Free energy of a spin-1 Heisenberg cluster on a 2×3 patch of the triangular lattice

Quantum spins a, b, c, d, e, f of size 1 have H = ΣJ S·S′ = a·b + a·e + b·c + b·f + d·e + e·f + 3 (a·d + b·e + c·f). With ħ and Boltzmann's constant 1, bound F = −T ln Z at T = 5.

Bounds are rounded outwards (lower ones down, upper ones up), and the gaps between them come from the printed numbers.

There are 3⁶ = 729 states. With X = S(S + 1) = 2, the means mₙ of Hⁿ over them are m₁ = 0, m₂ = ΣJ²XX′/3 = (6×2² + 3×9×2²)/3 = 44 and, with four triangles, abe, ade, bcf and bef, m₃ = (2/3)ΣΠ(JX) − ΣJ³XX′/6 = (2/3)(4×24) − 348/6 = 6. Exact integer traces give the next ones as 15304/3, 3770/27, 22810904/27, −41489266/81.

Adding angular momenta, b·(a + c + f) ≥ −4, 3 a·d ≥ −6, e·(a + d + f) ≥ −4, 3 b·e ≥ −6 and 3 c·f ≥ −6, so H ≥ −26. Parallel spins give the ceiling 15.

Z/729 is the mean over the spectrum of φ(x) = exp(−(1/5)x), whose derivatives alternate in sign. A Gauss, Radau or Lobatto rule replaces the spectrum by a few weighted nodes with the same first K moments. It fixes none, one or both of those two ends as nodes, and the others are the roots of an orthogonal polynomial. By Hermite's remainder it overestimates Z if it has a node at −26, and otherwise underestimates it.
K = 2: Radau gives (11/180) φ(−26) + (169/180) φ(22/13) ≈ 11.078 + 0.669, so F ≥ −45.277.
   Radau gives (225/269) φ(−44/15) + (44/269) φ(15) ≈ 1.504 + 0.008, so F ≤ −35.025.
K = 3: Lobatto gives 0.02257804 φ(−26) + 0.85734 φ(−245/173) + 0.1201 φ(15) ≈ 4.09277 + 1.13805 + 0.00598, so F ≥ −41.237.
   Gauss, from the roots of 22x² − 3x − 968, gives 0.50514 φ((3 − √85193)/44) + 0.4949 φ((3 + √85193)/44) ≈ 1.8779 + 0.1295, so F ≤ −36.442.
K = 4: Radau, from the roots of 20973x² − 64568x − 818383, gives 0.0069443 φ(−26) + 0.60130 φ(−4.8942) + 0.39176 φ(7.9728) ≈ 1.259 + 1.600 + 0.080, so F ≥ −38.349.
   Radau, from the roots of 11811x² + 69591x − 310826, gives 0.31364 φ(−8.8617) + 0.6248 φ(2.970) + 0.06160 φ(15) ≈ 1.8456 + 0.3450 + 0.0031, so F ≤ −36.886.
K = 5: Lobatto, from the roots of x² + 3.269x − 30.03, gives 0.0025958 φ(−26) + 0.3992 φ(−7.353) + 0.5469 φ(4.084) + 0.05128 φ(15) ≈ 0.4705 + 1.7373 + 0.2416 + 0.0026, so F ≥ −37.443.
   Gauss, from the roots of 2493x³ + 646x² − 289125x − 43382, gives 0.184370 φ(−10.8246) + 0.6207 φ(−0.1500) + 0.19494 φ(10.716) ≈ 1.6066 + 0.6396 + 0.0229, so F ≤ −37.055.
K = 6: Radau, from the roots of x³ − 3.27088x² − 105.107x + 120.342, gives 0.001038 φ(−26) + 0.255744 φ(−9.34883) + 0.5904 φ(1.119) + 0.1528 φ(11.50) ≈ 0.1882 + 1.6590 + 0.4720 + 0.0153, so F ≥ −37.198.
   Radau, from the roots of x³ + 8.7994x² − 65.655x − 242.15, gives 0.1045 φ(−12.50) + 0.51669 φ(−2.923) + 0.34226 φ(6.626) + 0.036586 φ(15) ≈ 1.273 + 0.927 + 0.091 + 0.002, so F ≤ −37.107.

Twenty traces took 0.3 s. Gaps are relative to −T ln 729 − F, which is 4.17 at the last row's midpoint, and K = 11 is skipped.
K | F ≥ | F ≤ | gap
6 | −37.198 | −37.107 | 2.2%
7 | −37.138 | −37.119 | 0.46%
8 | −37.1263 | −37.1229 | 0.082%
9 | −37.12401 | −37.12349 | 0.012%
10 | −37.123685 | −37.123601 | 0.0020%
12 | −37.1236211 | −37.1236194 | 4.1×10⁻⁵%
For the lower bound at K = 6, the bond-by-bond floor −30 gives −37.234, and the floor −18.57 from a certified diagonalization gives −37.150.

The susceptibility has χT = tr M²e^(−H/T)/Z, with M = ΣSᶻ. The same rules bound that trace, on the spectrum weighted by M², and it is divided by the opposite bound on Z. The mean of M² over all states is ΣX/3 = 4, that of M²H is (2/9)ΣJXX′ = 40/3, and higher powers of H give 5764/27, 46808/27, 2286476/81, 24546200/81. With K = 12:
T | F ≥ | F ≤ | χT ≥ | χT ≤
20 | −132.928 | −132.927 | 3.380 | 3.381
10 | −68.080 | −68.079 | 2.854 | 2.855
5 | −37.124 | −37.123 | 2.044 | 2.045
5/2 | −23.900 | −23.897 | 1.105 | 1.108
5/4 | −20.08 | −19.47 | 0.25 | 0.86